Completing the square for LiH₃⁵⁺ as a trigonal pyramid

Nuclei 1–3 (charge 1) are at height z = 0, 0.48 from the z axis, at azimuths 0°, 120° and 240°; nucleus 4 (charge 3) is at (0,0,0.8). They are held fixed. An electron in ℝ³, at distances r₁, …, r₄ from them, has H = −½Δ − 1/r₁ − 1/r₂ − 1/r₃ − 3/r₄ in atomic units. We bound its ground energy E from below by an inequality that holds point by point.

Bounds are rounded outwards (lower ones down, upper ones up), and the proved floor on W also leaves a small margin. Gaps, and the percentages of them closed, come from the printed numbers.

For any real vector field F, ‖∇ψ + Fψ‖² ≥ 0 shows that E is at least the infimum of W = V + ½div F − ½|F|², V being H's potential. With unit vectors uᵢ pointing away from the nuclei, div uᵢ = 2/rᵢ. So F = u₁ + u₂ + u₃ + 3u₄ cancels V exactly, but reaches |F| = 6 far away and proves only E ≥ −18.

The point group C₃v makes the sites within {1–3} equivalent. The distances are
site | to 1 | to 2 | to 3 | to 4
1 | 0 | 0.831 | 0.831 | 0.933
4 | 0.933 | 0.933 | 0.933 | 0

Keep those cusps but let F = Σ fᵢuᵢ weaken with tᵢ = rᵢ/(rᵢ + 0.8). Then V + ½div F = Σ [(fᵢ − Zᵢ)/rᵢ + ½uᵢ·∇fᵢ], Zᵢ being the charges. Tuning the coefficients, and then searching among round ones nearby, gives
f₁ = 1 − 1.8t₁ − 1.8t₁² + 0.9t₁(t₂+t₃) + 1.3t₁t₄,
f₄ = 3 − 2.1t₄ − 4.1t₄² + 1.9t₄(t₁+t₂+t₃),
and the others by symmetry. Far away every t is 1, so Σ fᵢ = 3×0.5 + 2.5 = 4 and W = −8. At some nearer points, in floating point, with W from the two rounded columns before it:
point | all tᵢ | all fᵢ | V + ½div F | ½F² | W
centroid | 0.39 0.39 0.39 0.43 | 0.51 0.51 0.51 2.31 | −6.480 | 1.480 | −7.960
midway 1–2 | 0.34 0.34 0.47 0.51 | 0.65 0.65 0.35 1.98 | −5.770 | 2.223 | −7.993
midway 1–4 | 0.37 0.48 0.48 0.37 | 0.59 0.31 0.31 2.61 | −5.680 | 2.004 | −7.684
0.8 beyond 1, seen from the centroid | 0.50 0.66 0.66 0.67 | 0.68 0.30 0.30 2.05 | −1.940 | 5.214 | −7.154
0.8 beyond 4, seen from the centroid | 0.68 0.68 0.68 0.50 | 0.22 0.22 0.22 2.85 | −1.630 | 6.094 | −7.724
At a nucleus W stays finite, but can depend on the direction of approach: −7.06 ± 1.02 at 1 and −6.68 ± 0.89 at 4. The lowest value that a search finds is −8.276, at the distances 0.86, 0.86, 1.1, 0.35 from the nuclei. Points prove nothing between them, so interval arithmetic covers space, up to symmetry, with about 20000 boxes, and proves W ≥ −8.29 in all of them and beyond. Hence E ≥ −8.29.

W is concave in the coefficients, so tuning them is a convex problem. The proved floors below come from unrounded coefficients, tuned with a penalty on their size and a margin far away to spare boxes; the last column is the optimum without those, on sample points and uncertified. If ten million boxes give no proof, the penalty is raised, and the table counts only the last try. Gaps are measured from the top of −7.8950 ≤ E ≤ −7.8855, which 17 Sturmian shells give in 1.7 s.
terms in fᵢ | coefficients | E ≥ | gap/(−E) | boxes | time | optimum
tᵢ | 2 | −12.2 | 55% | 1000 | 0.1 s | −12.1
up to tᵢ² | 4 | −10.2 | 29% | 4000 | 0.2 s | −10.0
up to tᵢ⁴ | 8 | −8.95 | 13% | 20000 | 0.4 s | −8.92
up to tᵢ², tᵢtⱼ | 7 | −8.29 | 5.1% | 30000 | 0.5 s | −8.26
up to tᵢ³, tᵢtⱼ | 9 | −8.13 | 3.1% | 100000 | 1.5 s | −8.11
up to tᵢ⁴, tᵢtⱼ, tᵢ²tⱼ, tᵢtⱼ² | 17 | −7.919 | 0.42% | 2000000 | 5.0 s | −7.918
Row 4's own tuning proved only −8.3, so it shows the floor of an earlier field in its family.

From the optimum −10.0, two more powers of tᵢ close 51% of the gap, and the products tᵢtⱼ instead close 82%. In the second row, 61% of the optimum's Lagrange multipliers sit within 0.04 of {1–3}, where W swings over −7.56 ± 2.44 with the direction. With the products that swing is ± 1.18. Leaving out one product and its symmetric partners lowers the optimum −8.26 to −9.35 for t₁t₄ (0.933 apart), but widens the fourth row's optimal gap by under a fifth for t₁t₂ (0.831 apart).